Four strictly correlated electrons in a row of two Gaussian dots

On a continuous line, the density ρ is a sum of normalized peaks, with weights 3 for exp(−x²) and 1 for exp(−0.25(x − 3)²). Pairs at distance d repel with w = 1/d. V is the least mean repulsion of any plan, a joint distribution of the four positions with density ρ.

Bounds on the repulsion are rounded outwards (lower ones down, upper ones up), but the terms of a sum to the nearest. Gaps come from the printed numbers.

Let N(x) be the mean number to the left of x. For falling, convex w, Seidl's plan is optimal (Colombo, De Pascale and Di Marino): draw t uniformly from (0, 1), and put the electrons where N(x) = t, t + 1, t + 2 and t + 3. It keeps the count in every interval as steady as whole numbers allow. Here the electrons' territories meet at x = −0.31, 0.29 and 1.27.

To bound its energy, cut t into K equal slices. Since w is convex, a pair's mean repulsion in a slice is at least w at its mean distance (Jensen), and at most the chord of w there, drawn across all distances that the positions' ranges allow (w at the least, if they are unbounded). For K = 5, with the chords from unrounded positions:
t | ranges of the positions | mean positions | repulsion ≥ | ≤
0 to 0.2 | −∞ to −1.07, −0.31 to −0.19, 0.29 to 0.42, 1.27 to 1.87 | −1.376, −0.248, 0.351, 1.536 | 0.887 + 0.579 + 0.343 + 1.669 + 0.561 + 0.844 ≥ 4.88 | 5.76
0.2 to 0.4 | −1.07 to −0.79, −0.19 to −0.07, 0.42 to 0.56, 1.87 to 2.64 | −0.916, −0.127, 0.487, 2.263 | 1.267 + 0.713 + 0.315 + 1.629 + 0.418 + 0.563 ≥ 4.90 | 5.15
0.4 to 0.6 | −0.79 to −0.60, −0.07 to 0.05, 0.56 to 0.73, 2.64 to 3.36 | −0.69, −0.01, 0.64, 3.00 | 1.471 + 0.752 + 0.271 + 1.538 + 0.332 + 0.424 ≥ 4.78 | 4.98
0.6 to 0.8 | −0.60 to −0.45, 0.05 to 0.17, 0.73 to 0.94, 3.36 to 4.19 | −0.52, 0.11, 0.83, 3.75 | 1.587 + 0.741 + 0.234 + 1.389 + 0.275 + 0.342 ≥ 4.56 | 4.76
0.8 to 1 | −0.45 to −0.31, 0.17 to 0.29, 0.94 to 1.27, 4.19 to ∞ | −0.377, 0.226, 1.091, 4.980 | 1.658 + 0.681 + 0.187 + 1.156 + 0.210 + 0.257 ≥ 4.14 | 4.49

Averaging over the slices, with the last upper bound standing for V in gap/V:
K | V ≥ | V ≤ | gap/V | time
1 | 4.43 | no bound | – | <0.01 s
2 | 4.58 | 7.10 | 54% | 0.01 s
5 | 4.652 | 5.028 | 8.0% | 0.03 s
20 | 4.675 | 4.706 | 0.66% | 0.07 s
100 | 4.67713 | 4.67954 | 0.052% | 0.4 s
500 | 4.677286 | 4.677550 | 0.0056% | 2 s

The dual certificate is the Kantorovich potential u, whose slope at x is the leftward force from the other electrons when one is at x. With u(−∞) = 0, uncertified and from unrounded positions:
x | ρ | N(x) | the others | u′ | u
−1.5 | 0.18 | 0.052 | −0.3, 0.3, 1.4 | 1.09 | 1.75
−1 | 0.63 | 0.238 | −0.2, 0.4, 2.0 | 2.02 | 2.51
−0.5 | 1.3 | 0.726 | 0.1, 0.9, 3.8 | 3.18 | 3.83
0 | 1.7 | 1.517 | −0.7, 0.7, 3.1 | 0.23 | 4.90
0.5 | 1.4 | 2.319 | −0.9, −0.1, 2.3 | −2.87 | 4.12
1 | 0.73 | 2.843 | −0.4, 0.2, 4.4 | −1.94 | 2.87
1.5 | 0.34 | 3.094 | −1.3, −0.3, 0.3 | −1.20 | 2.11
2 | 0.25 | 3.233 | −1.0, −0.2, 0.4 | −0.73 | 1.64
2.5 | 0.27 | 3.361 | −0.8, −0.1, 0.5 | −0.50 | 1.34
3 | 0.28 | 3.500 | −0.7, 0.0, 0.6 | −0.36 | 1.13
3.5 | 0.27 | 3.638 | −0.6, 0.1, 0.8 | −0.28 | 0.97
4 | 0.22 | 3.760 | −0.5, 0.1, 0.9 | −0.22 | 0.84
4.5 | 0.16 | 3.856 | −0.4, 0.2, 1.0 | −0.18 | 0.75
5 | 0.10 | 3.921 | −0.4, 0.2, 1.1 | −0.15 | 0.66
5.5 | 0.059 | 3.961 | −0.3, 0.3, 1.2 | −0.12 | 0.60
6 | 0.030 | 3.983 | −0.3, 0.3, 1.2 | −0.10 | 0.54

Moving the peaks, with their shapes fixed (K = 200):
centres | V ≥ | V ≤
0, 1.5 | 5.7451 | 5.7465
0, 2.25 | 5.1562 | 5.1574
0, 4.5 | 4.14773 | 4.14856
0, 6 | 3.92759 | 3.92846